Choosing N-representability conditions beyond P, Q and G: 6 electrons in 6 orbitals of the anion BC#[C-] with its B–H5 bond stretched to 1.40 Å

The anion C₂H₂B⁻ (SMILES BC#[C-], with its heavy atoms numbered from the left), with its B–H5 bond stretched from 1.22 to 1.40 Å. It lies in the xy plane. Bond lengths in Å: B–C2 1.47; C2–C3 1.26. We keep 6 electrons in 6 delocalized RHF/def2-SVP orbitals, named by their main parts, and freeze the other 14. Filled in the mean field: 1 = σ(B–H5), 2 = sp(C3), 3 = π(C2–C3). Empty: 4 = πz*(B–C2), 5 = σ*(B–H5) + π*(C2–C3), 6 = σ*(B–H5) − π*(C2–C3).

H = Σ h_pq E_pq + ½ Σ (pq|rs)(E_pq E_rs − δ_qr E_ps), where E_pq = a_p†a_q + b_p†b_q, and a and b annihilate up and down electrons. Our bounds are for this finite model, defined by these rounded integrals, with h_pq = h_qp, (pq|rs) = (qp|rs) = (rs|pq) and all others zero. Repulsion integrals under 5 were replaced by their mean field. All energies are in millihartree.
h11 = −1565, h22 = −1823, h33 = −1692, h44 = −1206, h55 = −1388, h66 = −1034, h12 = −2, h13 = −55, h15 = −13, h16 = −13, h35 = 125, h36 = −21, h56 = 165
(11|11) = 543, (11|22) = 143, (11|33) = 219, (11|44) = 355, (11|55) = 285, (11|66) = 442, (22|22) = 608, (22|33) = 367, (22|44) = 186, (22|55) = 370, (22|66) = 217, (33|33) = 433, (33|44) = 272, (33|55) = 389, (33|66) = 298, (44|44) = 449, (44|55) = 295, (44|66) = 376, (55|55) = 392, (55|66) = 338, (66|66) = 435
(13|13) = 27, (14|14) = 23, (15|15) = 44, (16|16) = 90, (23|23) = 26, (25|25) = 42, (26|26) = 11, (35|35) = 97, (36|36) = 42, (45|45) = 8, (46|46) = 22, (56|56) = 125
(11|12) = −8, (11|13) = −68, (11|15) = −34, (11|16) = −21, (11|35) = 56, (11|36) = 6, (11|56) = 139, (22|12) = 10, (22|13) = 39, (22|16) = 10, (22|35) = −119, (22|36) = 36, (22|56) = −124, (33|13) = 46, (33|15) = 21, (33|35) = −10, (33|36) = −33, (33|56) = −105, (44|13) = −5, (44|15) = 44, (44|16) = 64, (44|35) = 49, (44|36) = −35, (44|56) = 45, (55|13) = 22, (55|15) = 7, (55|35) = −16, (55|36) = −11, (55|56) = −60, (66|13) = −26, (66|16) = 7, (66|35) = 48, (66|36) = −18, (66|56) = 66
(12|56) = −6, (13|15) = 20, (13|16) = 14, (13|35) = −6, (13|36) = −15, (13|56) = −51, (14|45) = 11, (14|46) = 19, (15|16) = 55, (15|35) = 11, (15|36) = −26, (15|56) = −24, (16|35) = −13, (16|36) = −15, (16|56) = −9, (23|25) = −31, (23|26) = 15, (25|26) = −21, (35|36) = −48, (35|56) = 32, (36|56) = 19, (45|46) = 10

How cheaply can we bound the energy E of the lowest singlet to within 0.04? The variational 2-RDM (two-electron reduced density matrix) lower bound, or bootstrap, is a semidefinite program. Its unknowns are the one- and two-body moments (expectation values), and it minimizes ⟨H⟩ under conditions that the true state meets. The moments that it finds, the minimizer, need not be those of any state. They can be taken real, and averaged over spin rotations and the changes of orbitals' signs that leave H unchanged. We start with the sum rules ⟨N⟩ = 6, ⟨E_pq N⟩ = 6⟨E_pq⟩ and ⟨S²⟩ = 0, and with ⟨O†O⟩ ≥ 0 for every O that removes two electrons (the P condition), adds two (Q) or moves one (G). At each step we try further conditions, going on to larger ones, up to a limit, if none gains much. We shortlist them by their results, and from that list keep the cheapest that meets the target, or else the cheapest that gains at least two thirds as much as the best.

For orbital 1, say, α1 = a1†a1, β1 = b1†b1, α1′ = 1 − α1, n1 = E11, m1 = 2 − n1, S1 is its spin, and z1, s1 and d1 project on zero, single and double occupation. A configuration lists the number of electrons in each orbital. The upper bound comes from a trial state, here the lowest singlet eigenvector, at −5803.956. Its main configurations, with their weights rounded down, are 222000 96.0%, 220020 1.6%, 220011 0.60%, 022002 0.43%, 022011 0.42%, 121011 0.19%. Numbers are computed in floating point unless they are called proved. Proved bounds are rounded outwards. Unproved energies and gains can be off by 1 in their last digit, as we round them so that they add up. Working uses the printed numbers, an expectation value given without working uses the unrounded moments, and a 0 may be a small number rounded.

Step 1. P, Q and G give −5804.792, which leaves a gap of 0.836. We show a few of the moments, rounded, in units of 10⁻⁴. We mostly pick ones that differ a lot from the trial state's, or that a test below depends on.
moment | meaning | trial state | minimizer
d6 | orbital 6 doubly occupied | 60 | 82
z1 | σ(B–H5) empty | 107 | 114
z3 | π(C2–C3) empty | 241 | 254
m1m3 | holes in σ(B–H5) times holes in π(C2–C3) | 36 | 117
S1·S6 | spin correlation of σ(B–H5) and orbital 6 | 4 | 11
S5·S6 | spin correlation of orbital 5 and orbital 6 | −93 | −72
E51E63 | electrons from σ(B–H5) to orbital 5 and from π(C2–C3) to orbital 6 | 694 | 1058
Against the trial state, the minimizer changes the terms of H that move no electrons by 0.00. Among the others, it saves most on moving two electrons from σ(B–H5) and π(C2–C3) to orbitals 5 and 6 (−1.27), then a pair from σ(B–H5) to orbital 6 (−1.11), then a pair from π(C2–C3) to orbital 6 (−1.03).
With K = n4 + n5 + n6 electrons excited, ⟨K(K − 1)⟩/⟨K⟩ would be 1 for double excitations alone. It is 1.03 in the trial state and 1.29 in the minimizer, whose excitations come in larger bunches.

To find the numbered tests, we scan thousands of simple inequalities at the minimizer, and pick a few that it breaks, favouring short ones with a large estimated gain.

(1) The spin of orbital 6 can couple to σ(B–H5) only while that holds one electron, and S1·S6 is −¾ in a singlet and ¼ in a triplet. So S1·S6 ≤ ¼ s1.
⟨¼ s1 − S1·S6⟩ = ¼(13) − 11 = −7.75, which is impossible. The trial state gives 1.7. Mixing in 7.75/9.45 ≈ 82% of the trial state would repair it, so alone it can close at most that much of the gap.

(2) X = α3′ + β5 + β6 − β3′ − α6 takes integer values, so X(X − 1) ≥ 0.
⟨½X(X − 1)⟩ = ⟨β3′ + α6 − α3′β3′ + α3′β5 − β3′β5 − α3′α6 + β3′α6 + α3′β6 − β3′β6 − β5α6 + β5β6 − α6β6⟩ = 262 + 128 − 254 + 221 − 214 − 69 + 61 + 61 − 69 − 69 + 21 − 82 = −3, which is impossible. The trial state gives 7.3. So alone it can close at most 3/10.3 ≈ 29% of the gap.

(3) The spin of σ(B–H5) can't pair fully with π(C2–C3) and orbital 5 at once. They have spin j ≤ 1, and its product with a spin ½ is at least −(j + 1)/2. So S1·(S3 + S5) ≥ −s1.
⟨s1 + S1·S3 + S1·S5⟩ = 13 + (−10) + (−12) = −9, which is impossible. The trial state gives 1.7.

Erdahl's T1 condition is ⟨O†O + OO†⟩ ≥ 0 for any sum O of products of three annihilators. The three-body terms cancel. T2 is like T1, but for products of a creator followed by two annihilators. T2′ extends T2 by letting each of its two squares add its own single annihilators, on any of the same orbitals, to O. Three sets in braces give the orbitals for each of O's three factors. Doublet or quartet limits O to that spin. We can ask that a few orbitals have a positive reduced density matrix, with only the electron numbers and spins that the other orbitals can complete. Its higher moments are new unknowns, shared with any other condition on those orbitals. Occupation probabilities are only the diagonal of a density matrix: each pattern of up and down electrons on the orbitals gets a nonnegative probability.
A condition's cost is its number of Lagrange multipliers: one for an equation or inequality, and r(r + 1)/2 for each spin block with r rows, which makes 2034 for P, Q and G. Its least eigenvalue is that of its matrix at the current minimizer, in the moments' units, with a row for each distinct product of operators. Its gain is the rise in the bound when we add it and solve again. A density matrix has a row for each allowed state. Higher moments are chosen to make the least eigenvalue as large as possible, even where kept conditions share them.
To search for good orbitals for a type of condition, we estimate the gains of many choices, solve with up to three of the most promising, and list the best. Other candidates may just take the orbitals of a numbered test. In all we solve with 20 conditions, and list 12.
condition | cost | least eigenvalue | gain
(1) alone | 1 | – | 0.143
(2) alone | 1 | – | 0.011
density matrix of {1,6} | 15 | −4.1 | 0.154
(1) for every choice of orbitals | 30 | – | 0.166
occupation probabilities of {1,5,6} | 36 | −0.09 | 0.008
(3) for every choice of orbitals | 60 | – | 0.114
(2) for every choice of orbitals | 60 | – | 0.013
doublet T1 on {1,3}{4,5}{4,6} | 105 | −11 | 0.204
density matrix of {1,3,5} | 105 | −1.6 | 0.312
T2′ on {1,3}†{6}{1,3} | 115 | −17 | 0.255
doublet T2 on {1,3,6}†{1}{1,5,6} | 120 | −14 | 0.183
T1 on {1,3}{4,5}{5,6} | 126 | −11 | 0.304
We keep the density matrix of {1,3,5}, and the gap falls to 0.524.

Step 2.
moment | meaning | trial state | minimizer
d6 | orbital 6 doubly occupied | 60 | 72
n4 | electrons in πz*(B–C2) | 8 | 23
z1 | σ(B–H5) empty | 107 | 112
m2n5 | holes in sp(C3) times electrons in orbital 5 | 70 | 87
E63² | a pair from π(C2–C3) to orbital 6 | −677 | −881

(4) W = 3 S1·S3 − 5 S1·S6 vanishes unless σ(B–H5) has an unpaired electron. If only orbital 3 has one too, W ≥ −9/4, and if only 6 has, W ≥ −5/4. If both have, W is −½ in the quartet and −3 or 4 in the doublets. So W ≥ −3 s1.
⟨3 s1 + 3 S1·S3 − 5 S1·S6⟩ = 3(20) + 3(−11) − 5(7) = −8, which is impossible. The trial state gives 5.1.

(5) This tests the amplitude for moving an electron from orbital 5 to orbital 6 with the T1 operators u = b2a3a5, v = b2a3a6 and w = a1b2a6, writing (u,v) for ⟨u†v + vu†⟩.
(u,u) = ⟨β2α3α5 + β2′α3′α5′⟩ = ⟨α5 + β2′α3′ − β2′α5 − α3′α5⟩ = 267 + 1 − 22 − 206 = 40
(v,v) = ⟨β2α3α6 + β2′α3′α6′⟩ = ⟨α6 + β2′α3′ − β2′α6 − α3′α6⟩ = 126 + 1 − 4 − 59 = 64
(w,w) = ⟨α1β2α6 + α1′β2′α6′⟩ = ⟨α6 + α1′β2′ − α1′α6 − β2′α6⟩ = 126 + 3 − 76 − 4 = 49
(u,v) = ⟨a6†a5 − a6†a5β2′ − a6†a5α3′⟩ = −47 − (−8) − (−89) = 50
(u,w) = ⟨−a1†a6†a5a3⟩ = −30
(v,w) = ⟨a3†a1β2′ − a3†a1α6⟩ = −2 − 12 = −14
For O = 3u − 2v + w, (O,O) = 9(40) + 4(64) + 49 − 12(50) + 6(−30) − 4(−14) = −59, which is impossible. The trial state gives 8.4.

(6) This tests the spins and occupations of orbitals 1, 5 and 6 with the T2 operators u = b6†a5a6 and v = b1†a1a5.
(u,u) = ⟨α5α6β6′ + α5′α6′β6⟩ = ⟨β6 + α5α6 − α5β6 − α6β6⟩ = 126 + 9 − 64 − 72 = −1, which is already impossible
(v,v) = ⟨α1β1′α5 + α1′β1α5′⟩ = ⟨α1′ − α1′β1′ − α1′α5 + β1′α5⟩ = 121 − 112 − 50 + 45 = 4
(u,v) = ⟨a1†b6†b1a6⟩ = −5
For O = 2u + v, (O,O) = 4(−1) + 4 + 4(−5) = −20, which is impossible. The trial state gives 3.8. So alone it can close at most 20/23.8 ≈ 84% of the gap.

We solve with 20 conditions, and list 11.
condition | cost | least eigenvalue | gain
(5) alone | 1 | – | 0.080
(6) alone | 1 | – | 0.038
T1 on {2}{1,3}{5,6} | 46 | −4.7 | 0.121
T1 on {4}{1,5}{1,3,6} | 81 | −4.2 | 0.097
density matrix of {1,5,6} | 105 | −0.66 | 0.107
density matrix of {1,3,6} | 105 | −0.51 | 0.065
T2′ on {1,6}†{5}{1,6} | 115 | −4.8 | 0.047
doublet T2 on {3,5,6}†{1}{1,5,6} | 120 | −8.0 | 0.047
doublet T1 on {2}{1,3,5}{1,3,5,6} | 120 | −5.7 | 0.117
(4) for every choice of orbitals | 120 | – | 0.017
T1 on {1,3}{4,5}{5,6} | 126 | −5.0 | 0.145
We keep T1 on {2}{1,3}{5,6}, and the gap falls to 0.403.

Step 3. The unit is now 10⁻⁵.
moment | meaning | trial state | minimizer
d5 | orbital 5 doubly occupied | 2013 | 2086
d6 | orbital 6 doubly occupied | 600 | 688
m1m3 | holes in σ(B–H5) times holes in π(C2–C3) | 355 | 755
m3n4 | holes in π(C2–C3) times electrons in πz*(B–C2) | 8 | 232
E63² | a pair from π(C2–C3) to orbital 6 | −6773 | −8065

(7) This tests the amplitude for moving an electron from σ(B–H5) to π(C2–C3) with the T2 operators u = b6†a5a6, v = b5†a5a6, w = b1†a3a5 and x = b6†a3a6.
(u,u) = ⟨α5α6β6′ + α5′α6′β6⟩ = ⟨β6 + α5α6 − α5β6 − α6β6⟩ = 14
(v,v) = ⟨α5β5′α6 + α5′β5α6′⟩ = ⟨β5 − α5β5 + α5α6 − β5α6⟩ = 39
(w,w) = ⟨β1′α3α5 + β1α3′α5′⟩ = ⟨α3′ − β1′α3′ + β1′α5 − α3′α5⟩ = 749
(x,x) = ⟨α3α6β6′ + α3′α6′β6⟩ = ⟨α6 − α3′α6 + α3′β6 − α6β6⟩ = 508
(u,v) = ⟨b6†b5 − b6†b5α5 − b6†b5α6⟩ = −5
(u,w) = ⟨a3†b6†b1a6⟩ = −132
(u,x) = ⟨a5†a3α6 − a5†a3β6⟩ = 9
(v,w) = ⟨a6†b1†b5a3⟩ = −91
(v,x) = ⟨−a5†b6†b5a3⟩ = 51
(w,x) = ⟨−a5†b6†b1a6⟩ = 13
For O = 9u + 5v + 2w − x, (O,O) = 81(14) + 25(39) + 4(749) + 508 + 90(−5) + 36(−132) − 18(9) + 20(−91) − 10(51) − 4(13) = −2133, which is impossible. The trial state gives 404. So alone it can close at most 2133/2537 ≈ 84% of the gap.

Braces limit O to some orbitals.
We solve with 22 conditions, and list 12.
condition | cost | least eigenvalue | gain
(7) alone | 1 | – | 0.026
(7) with any coefficients | 10 | −20 | 0.028
occupation probabilities of {1,3,4} | 36 | 0.14 | 0.000
density matrix of {1,5,6} | 105 | −3.6 | 0.075
doublet T1 on {4}{1,3,5}{1,3,6} | 105 | −24 | 0.039
doublet T2 on {1,3,5}†{6}{1,3,6} | 120 | −22 | 0.016
T1 on {4}{1,3,5}{1,3,6} | 126 | −24 | 0.040
T1 on {1,3}{4,5}{5,6} | 126 | −14 | 0.026
T2 on {1,5,6}†{5}{1,3,6} | 216 | −29 | 0.057
T1 on {1,3,5,6} | 220 | −27 | 0.021
T1 on {1,4,5}{3,5,6}{1,4,5,6} | 616 | −35 | 0.156
quartet T2 on {1,3,5,6}†{1,3,5,6}{2,3,5,6} | 820 | −60 | 0.203
The last addition has cut the gain of T1 on {1,3}{4,5}{5,6} from 0.145 to 0.026. We keep T1 on {1,4,5}{3,5,6}{1,4,5,6}, and the gap falls to 0.247.

Step 4.
moment | meaning | trial state | minimizer
d6 | orbital 6 doubly occupied | 600 | 648
z1 | σ(B–H5) empty | 1071 | 1089
m1m3 | holes in σ(B–H5) times holes in π(C2–C3) | 355 | 754
m3n4 | holes in π(C2–C3) times electrons in πz*(B–C2) | 8 | 203
E51E63 | electrons from σ(B–H5) to orbital 5 and from π(C2–C3) to orbital 6 | 6938 | 7900
Against the trial state, the minimizer changes the terms of H that move no electrons by +0.042. Among the others, it saves most on moving two electrons from σ(B–H5) and π(C2–C3) to orbitals 5 and 6 (−0.365), then a pair from σ(B–H5) to orbital 6 (−0.288), then two electrons from σ(B–H5) and orbital 5 to π(C2–C3) and orbital 6 (−0.186).

(8) This tests the amplitude for moving two electrons from π(C2–C3) and orbital 5 to σ(B–H5) and orbital 6 with the T2 operators u = b1†a1a5, v = b4†a1a4, w = b6†a5a6 and x = b3†a1a6.
(u,u) = ⟨α1β1′α5 + α1′β1α5′⟩ = ⟨α1′ − α1′β1′ − α1′α5 + β1′α5⟩ = 1205 − 1089 − 548 + 484 = 52
(v,v) = ⟨α1α4β4′ + α1′α4′β4⟩ = ⟨α4 − α1′α4 + α1′β4 − α4β4⟩ = 67 − 63 + 63 − 66 = 1
(w,w) = ⟨α5α6β6′ + α5′α6′β6⟩ = ⟨β6 + α5α6 − α5β6 − α6β6⟩ = 1251 + 110 − 686 − 648 = 27
(x,x) = ⟨α1β3′α6 + α1′β3α6′⟩ = ⟨α1′ − α1′β3′ − α1′α6 + β3′α6⟩ = 1205 − 230 − 744 + 523 = 754
(u,v) = ⟨−a5†b4†b1a4⟩ = 4
(u,w) = ⟨a1†b6†b1a6⟩ = −38
(u,x) = ⟨−a6†b1†b3a5⟩ = −182
(v,w) = 0
(v,x) = ⟨−a6†b4†b3a4⟩ = 2
(w,x) = ⟨−a1†b6†b3a5⟩ = 83
For O = 5u − 3v + 3w + x, (O,O) = 25(52) + 9(1) + 9(27) + 754 − 30(4) + 30(−38) + 10(−182) − 18(0) − 6(2) + 6(83) = −288, which is impossible. The trial state gives 181. So alone it can close at most 288/469 ≈ 61% of the gap.

We solve with 14 conditions, and list 8.
condition | cost | least eigenvalue | gain
(8) alone | 1 | – | 0.003
(8) with any coefficients | 10 | −7.2 | 0.004
density matrix of {1,3,4} | 105 | −3.3 | 0.048
T1 on {2}{3,5,6}{1,3,5,6} | 141 | −16 | 0.019
T2′ on {1,3,6}†{3}{5,6} | 231 | −5.3 | 0.003
doublet T1 on {2,6}{3,5}{1,3,5,6} | 253 | −8.6 | 0.003
doublet T2 on {1,3}†{1,3}{3,5,6} | 253 | −12 | 0.004
quartet T2 on {1,3,5,6}†{1,3,5,6}{2,3,5,6} | 820 | −50 | 0.103
We keep quartet T2 on {1,3,5,6}†{1,3,5,6}{2,3,5,6}, and the gap falls to 0.144.

Step 5. The unit is now 10⁻⁶.
moment | meaning | trial state | minimizer
d4 | πz*(B–C2) doubly occupied | 389 | 517
m1m2 | holes in σ(B–H5) times holes in sp(C3) | 81 | 903
n4n5 | electrons in πz*(B–C2) times electrons in orbital 5 | 34 | 1099
S2·S4 | spin correlation of sp(C3) and πz*(B–C2) | 0 | 44
E51E63 | electrons from σ(B–H5) to orbital 5 and from π(C2–C3) to orbital 6 | 69382 | 75259

(9) The spin of sp(C3) can couple to πz*(B–C2) only while that holds one electron. So S2·S4 ≤ ¼ s4.
⟨¼ s4 − S2·S4⟩ = ¼(72) − 44 = −26, which is impossible. The trial state gives 0.

The stability condition is ⟨[O†, [H, O]]⟩ ≥ 0 for every combination O of the E_pq, which keeps N and S and so can't lower the energy.
We solve with 14 conditions, and list 9.
condition | cost | least eigenvalue | gain
(9) alone | 1 | – | 0.001
(9) for every choice of orbitals | 30 | – | 0.001
occupation probabilities of {2,4,6} | 36 | 0.19 | 0.000
density matrix of {2,3,4} | 105 | −4.0 | 0.002
doublet T1 on {2,5}{1,3,5}{2,5,6} | 231 | −47 | 0.001
T2′ on {2}†{1,2,6}{1,3,5,6} | 510 | −38 | 0.002
stability condition | 666 | – | 0.000
T1 on {2,3,5}{1,3,5,6}{2,3,5,6} | 685 | −148 | 0.058
doublet T2 on {2,6}†{2,5,6}{1,3,5,6} | 820 | −9.5 | 0.000
We keep T1 on {2,3,5}{1,3,5,6}{2,3,5,6}, and the gap falls to 0.086.

Step 6. The unit is now 10⁻⁵.
moment | meaning | trial state | minimizer
d4 | πz*(B–C2) doubly occupied | 39 | 49
m3n4 | holes in π(C2–C3) times electrons in πz*(B–C2) | 8 | 68
n4n5 | electrons in πz*(B–C2) times electrons in orbital 5 | 3 | 78
S2·S4 | spin correlation of sp(C3) and πz*(B–C2) | 0 | 3
E51E63 | electrons from σ(B–H5) to orbital 5 and from π(C2–C3) to orbital 6 | 6938 | 7291

(10) W = S3·S4 − 2 S2·S4 vanishes unless πz*(B–C2) has an unpaired electron. If only orbital 3 has one too, W ≥ −¾, and if only 2 has, W ≥ −½. If both have, W is −¼ in the quartet and ¼ ± ½√7 in the doublets. So, rounding down, W ≥ −(9/8) s4.
⟨(9/8) s4 + S3·S4 − 2 S2·S4⟩ = (9/8)(2) + (−3) − 2(3) = −6.75, which is impossible. The trial state gives 0.

We solve with 15 conditions, and list 11.
condition | cost | least eigenvalue | gain
doublet T2 on {4}†{4}{2,3} | 10 | −3.0 | 0.001
density matrix of {1,3,4} | 105 | −1.4 | 0.018
density matrix of {2,3,4} | 105 | −0.31 | 0.001
T2′ on {4}†{4}{1,2,3} | 111 | −3.0 | 0.001
(10) for every choice of orbitals | 120 | – | 0.001
doublet T1 on {4}{1,3,5,6}{1,3,5,6} | 136 | −7.2 | 0.005
T2′ on {2}†{1,2,6}{1,3,5,6} | 510 | −1.0 | 0.000
stability condition | 666 | – | 0.000
T1 on {1,3,5,6}{1,3,5,6}{3,4,5,6} | 721 | −7.2 | 0.005
T1 on {1,3,4,5,6} | 875 | −10 | 0.030
density matrices of {1,3,4,6} and {1,3,5,6} | 1720 | −0.67 | 0.060
We keep the density matrices of {1,3,4,6} and {1,3,5,6}, and the gap falls to 0.026.

These six additions cost 3992, and meet the target. Leaving out each addition in turn would lose 0.000, 0.000, 0.003, 0.002, 0.036 and 0.060. So quartet T2 on {1,3,5,6}†{1,3,5,6}{2,3,5,6}, the costliest that the target can spare, could now be dropped, which would save 820 and leave a gap of 0.028. For comparison, P, Q and G would leave 0.158 with all of T1 at a cost of 2695, or 0.002 with all of T2′ at a cost of 30201.

For the conditions that we kept, the Lagrange multipliers write H as a constant plus terms with nonnegative expectation values (a sum-of-squares certificate, too long to print). Rounding them and the trial state, checking in exact arithmetic and rounding the result outwards proves −5803.983 ≤ E ≤ −5803.956.
Evaluating the certificate in the trial state shows where the remaining gap is, rounded so as to add up: 0.002 in P, 0.004 in Q, 0.004 in G, 0.003 in T1 on {1,4,5}{3,5,6}{1,4,5,6}, 0.001 in quartet T2 on {1,3,5,6}†{1,3,5,6}{2,3,5,6}, 0.009 in T1 on {2,3,5}{1,3,5,6}{2,3,5,6} and 0.003 in the density matrices of {1,3,4,6} and {1,3,5,6}. The other conditions have under 0.001 each.